Building a superpotential for the cubic soft-core Coulomb potential, one function at a time

In the continuum in three dimensions, H = −½∇² + V(r) in atomic units, with V(r) = −1/(r³ + 125)^(1/3). Bound the lowest level E with ℓ = 3 and with ℓ = 6 by factorizing H. Errors are relative to the binding energy.

Bounds are rounded outwards (lower ones down, upper ones up). Errors come from the printed numbers, unless stated otherwise; those marked "under" are worst cases, rounded up.

For ℓ = 3 and any φ(r), let A = d/dr − 4/r + φ. On reduced radial functions H = ½A†A + L, where L = V + ½(φ′ + 8φ/r − φ²), so E ≥ inf L (Barta), as A†A ≥ 0. If the solution of Au = 0 has a finite norm and energy, it gives the upper bound ⟨L⟩. Maximizing inf L is a convex problem. Of 27 candidate terms, each step adds the one that does best and can be rounded and proved in interval arithmetic, with near ties going to the shorter formula. A few of the others, picked by rank, are compared with it, using unrounded and uncertified optima. The tables give each step's bounds, L at a few radii, and the time to round and prove the lower bound. Errors are measured from the middle of the node count's interval.

1. Alone, r/√(25 + r²) leaves an error of 0.46%. Using a constant instead would make it 4.4 times as large, and using 1/(50 + r) instead would make it 19 times as large. With φ = 0.2454r/√(25 + r²), L = −1/(125 + r³)^(1/3) + 1.1043/√(25 + r²) − 0.03011058r²/(25 + r²) − 0.1227r²/(25 + r²)^(3/2) ≥ −0.03027, tightest at r ≈ 9.2 and 57. Here u = r⁴ exp(−0.2454√(25 + r²)).
2. Adding r/√(400 + r²) removes 83% of the error. That gain would be 99.9% as large with r/(100 + r²), 94% with 1/√r and 76% with r e^(−0.0025r²). With φ = 0.249r/√(25 + r²) − 0.0051r/√(400 + r²), L = −1/(125 + r³)^(1/3) + 1.1205/√(25 + r²) − 0.02295/√(400 + r²) − 0.0310005r²/(25 + r²) + 0.0012699r²/√(10000 + 425r² + r⁴) − 0.000013005r²/(400 + r²) − 0.1245r²/(25 + r²)^(3/2) + 0.00255r²/(400 + r²)^(3/2) ≥ −0.030155, tightest at r ≈ 12 and 22. Here u = r⁴ exp(0.0051√(400 + r²) − 0.249√(25 + r²)).
3. Adding r e^(−0.04r²) removes 61% of the error. That gain would be 12% as large with r/(25 + r²), under 1% with 1/√r and under 1% with a constant. With φ = 0.2477r/√(25 + r²) − 0.00352r/√(400 + r²) − 0.0034r e^(−0.04r²), φ′ = 6.1925/(25 + r²)^(3/2) − 1.408/(400 + r²)^(3/2) + 0.000136(2r² − 25)e^(−0.04r²) and L ≥ −0.0301406, tightest at r ≈ 13 and 26.

A validated node count gives −0.0301315793 < E < −0.0301315791.
step | lower | error | upper | error | L(7) | L(13) | L(18) | L(25) | L(40) | time
1 | −0.03027 | 0.46% | −0.03013138 | 0.00066% | −0.02981 | −0.03014 | −0.03010 | −0.03016 | −0.03023 | 30 ms
2 | −0.030155 | 0.078% | −0.03013125 | 0.0011% | −0.029386 | −0.030151 | −0.030150 | −0.030152 | −0.030103 | 60 ms
3 | −0.0301406 | 0.030% | −0.030131558 | 0.000070% | −0.0301271 | −0.0301402 | −0.0301332 | −0.0301398 | −0.0301173 | 0.1 s

Refitting without one term multiplies the final unrounded error by 2500 (r/√(25 + r²)), 12 (r/√(400 + r²)) and 2.6 (r e^(−0.04r²)). At step 3 the dual optimum (uncertified), the lowest-energy distribution that these terms can't rule out, puts probabilities 0.010, 0.534 and 0.456 at r ≈ 6.82, 13.5 and 26.0. Its ⟨r⟩ ≈ 19.1 and ⟨V⟩ ≈ −0.0577 compare with the true 19.0 and −0.0576.

For ℓ = 6, L = V + ½(φ′ + 14φ/r − φ²).

1. Alone, a constant leaves an error of 0.045%. Using 1/(200 + r) instead would make it 68 times as large, and using e^(−0.005r) instead would make it 85 times as large. With φ = 0.1427, L = 0.9989/r − 0.010181645 − 1/(125 + r³)^(1/3) ≥ −0.0101972, tightest at r ≈ 53. Here u = r⁷ exp(−0.1427r).
2. Adding r/√(100 + r²) removes 87% of the error. That gain would be 97% as large with r e^(−0.1r). With φ = 0.133 + 0.009767r/√(100 + r²), L = 0.931/r − 0.0088445 − 1/(125 + r³)^(1/3) + 0.0732525/√(100 + r²) − 0.001299011r/√(100 + r²) − 0.0000476971445r²/(100 + r²) − 0.0048835r²/(100 + r²)^(3/2) ≥ −0.01019321, tightest at r ≈ 39. Here u = r⁷ exp(−0.133r − 0.009767√(100 + r²)).
3. Adding r/√(400 + r²) removes 85% of the error. That gain would be 75% as large with r/(100 + r²). With φ = 0.122 + 0.02504r/√(100 + r²) − 0.0042925r/√(400 + r²), φ′ = 2.504/(100 + r²)^(3/2) − 1.717/(400 + r²)^(3/2) and L ≥ −0.010192705, tightest at r ≈ 30 and 56.

A validated node count gives −0.0101926184 < E < −0.0101926183.
step | lower | error | upper | error | L(20) | L(39) | L(51) | L(67) | L(90) | time
1 | −0.0101972 | 0.045% | −0.010192593 | 0.00025% | −0.009979 | −0.0101919 | −0.0101971 | −0.0101960 | −0.0101932 | 20 ms
2 | −0.01019321 | 0.0058% | −0.0101926172 | 0.000011% | −0.0101356 | −0.01019320 | −0.01019296 | −0.01019290 | −0.01019305 | 70 ms
3 | −0.010192705 | 0.00085% | −0.01019261825 | under 2×10⁻⁶% | −0.01018330 | −0.010192632 | −0.010192693 | −0.010192666 | −0.010192419 | 0.1 s

At step 3 the dual optimum (uncertified), the lowest-energy distribution that these terms can't rule out, puts probabilities 0.18 and 0.82 at r ≈ 31.2 and 56.2. Its ⟨r⟩ ≈ 51.7 and ⟨V⟩ ≈ −0.0203 compare with the true 52.6 and −0.0204.

These factorizations alone put the excitation energy between 0.0199388 and 0.0199480.